Quantum Max Cut on a graph with 7 vertices and 15 edges

On 7 qubits, hᵢⱼ = (1 − SWAPᵢⱼ)/2 projects on a singlet. Bound the top eigenvalue λ of Σ hᵢⱼ over the 15 edges 1–2, 1–3, 1–5, 2–3, 2–4, 2–5, 3–4, 3–6, 3–7, 4–5, 4–6, 4–7, 5–6, 5–7, 6–7.

Bounds are rounded outwards (lower ones down, upper ones up). Percentages come from the printed bounds, and the share of λ that the matching achieves is rounded down.

Any state's score bounds λ from below. A maximum cut, {1,2,6,7} | {3,4,5}, misses 1–2, 3–4, 4–5, 6–7, and scores 11/2 as a product state. Singlets on the matching 1–5, 3–7, 4–6 leave 1/4 on the other edges, and score 3 + 12/4 = 6.

From above, a star of d edges has Σh ≤ (d+1)/2, so the positive parts of 2⟨h⟩ − 1 form a fractional matching. Its dual, yᵢ + yⱼ ≥ 1 with y = 1/2 on every vertex, gives λ ≤ (15 + 3.5)/2 = 9.25.

Squares of Hermitian operators are nonnegative, and expand by h² = h and {hᵢⱼ, hᵢₖ} = (hᵢⱼ + hᵢₖ − hⱼₖ)/2. Images are under the 4 symmetries generated by (6 7) and (3 5).
  (5 − 3(h₁₂ + h₁₃ + h₁₅))² = 25 − 12(h₁₂ + h₁₃ + h₁₅) − 4.5(h₂₃ + h₂₅ + h₃₅), weight 28
  (10 − 5(h₁₂ + h₂₄) − 4(h₂₃ + h₂₅))² = 100 − 42.5(h₁₂ + h₂₄) − 36(h₂₃ + h₂₅) − 10(h₁₃ + h₁₅ + h₃₄ + h₄₅) − 12.5h₁₄ − 8h₃₅, weight 9
  (7 − 3(h₁₃ + h₃₆ + h₃₇) − 2(h₂₃ + h₃₄))² = 49 − 18(h₁₃ + h₃₆ + h₃₇) − 13(h₂₃ + h₃₄) − 3(h₁₂ + h₁₄ + h₂₆ + h₂₇ + h₄₆ + h₄₇) − 4.5(h₁₆ + h₁₇ + h₆₇) − 2h₂₄, weight 25, 2 images
  (6 − 3(h₂₄ + h₄₆ + h₄₇) − 2(h₃₄ + h₄₅))² = 36 − 12(h₂₄ + h₄₆ + h₄₇) − 9(h₃₄ + h₄₅) − 3(h₂₃ + h₂₅ + h₃₆ + h₃₇ + h₅₆ + h₅₇) − 4.5(h₂₆ + h₂₇ + h₆₇) − 2h₃₅, weight 33
  (6 − 3(h₃₆ + h₄₆ + h₅₆) − 4h₆₇)² = 36 − 12(h₃₆ + h₄₆ + h₅₆) − 14h₆₇ − 4.5(h₃₄ + h₃₅ + h₄₅) − 6(h₃₇ + h₄₇ + h₅₇), weight 18, 2 images
The weighted sum is ≥ 0, with constant 28×25 + 9×100 + 2×25×49 + 33×36 + 2×18×36 = 6534. Dropping non-edges, each coefficient of −h should reach 874:
  1–2: 28×12 + 9×42.5 + 2×25×3 = 868.5, short by 5.5
  1–3, 1–5: 28×12 + 9×10 + 25×18 = 876
  2–3, 2–5: 28×4.5 + 9×36 + 25×13 + 33×3 = 874
  2–4: 9×42.5 + 2×25×2 + 33×12 = 878.5
  3–4, 4–5: 9×10 + 25×13 + 33×9 + 2×18×4.5 = 874
  3–6, 3–7, 5–6, 5–7: 25×18 + 33×3 + 18×12 + 18×6 = 873, short by 1 each
  4–6, 4–7: 2×25×3 + 33×12 + 18×12 + 18×6 = 870, short by 4 each
  6–7: 2×25×4.5 + 33×4.5 + 2×18×14 = 877.5
Since h ≤ 1, λ ≤ (6534 + 17.5)/874 < 7.4960.

Diagonalization certifies 7.08504 ≤ λ ≤ 7.08505. Measured from the lower end, the stars are 31% off and these squares 5.8%. At level k of a hierarchy, a semidefinite program finds the best sum of squares of degree-k polynomials in Paulis or swaps:
  Pauli level 1 (12 moments): λ ≤ 9.1192, 29% off
  swap level 1 (53 moments): λ ≤ 7.1394, 0.77% off
  Pauli level 2 (53 moments): λ ≤ 7.0985, 0.19% off
  swap level 2 (89 moments, 0.3 s): λ ≤ 7.08505, <0.001% off

Uncertified ⟨h⟩ at swap level 1 (in brackets, the top eigenstate), for one edge of each symmetry class: 0.34 (0.17) on 1–2, 0.63 (0.65) on 1–3, 0.43 (0.51) on 2–3, 0.77 (0.78) on 2–4, 0.17 (0.12) on 3–4, 0.58 (0.61) on 3–6, 0.52 (0.57) on 4–6, 0.20 (0.00) on 6–7. The relaxation puts 7.690 on the 21 pairs within {1…7}, where a total spin ≥ 1/2 allows (7 − 1)(7 + 3)/8 = 7.5. That constraint alone gives 7.08505, closing over 99% of the gap.

Total spin 7/2 scores 0. For each lower total spin S, the top eigenvalue, and its bound from swap level 1 with ⟨hS²⟩ = S(S+1)⟨h⟩ imposed:
  S = 5/2, irrep [6,1], dimension 7 − 1 = 6: 3.5; bound 3.501
  S = 3/2, irrep [5,2], dimension 21 − 7 = 14: 6; bound 6.001
  S = 1/2, irrep [4,3], dimension 35 − 21 = 14: x/2 ≈ 7.085, where x³ − 37x² + 453x − 1835 = 0; bound 7.086
Only S = 1/2 has a bound reaching λ.

By the printed squares alone, the matching achieves 6/7.4960 ≥ 80.0% of λ.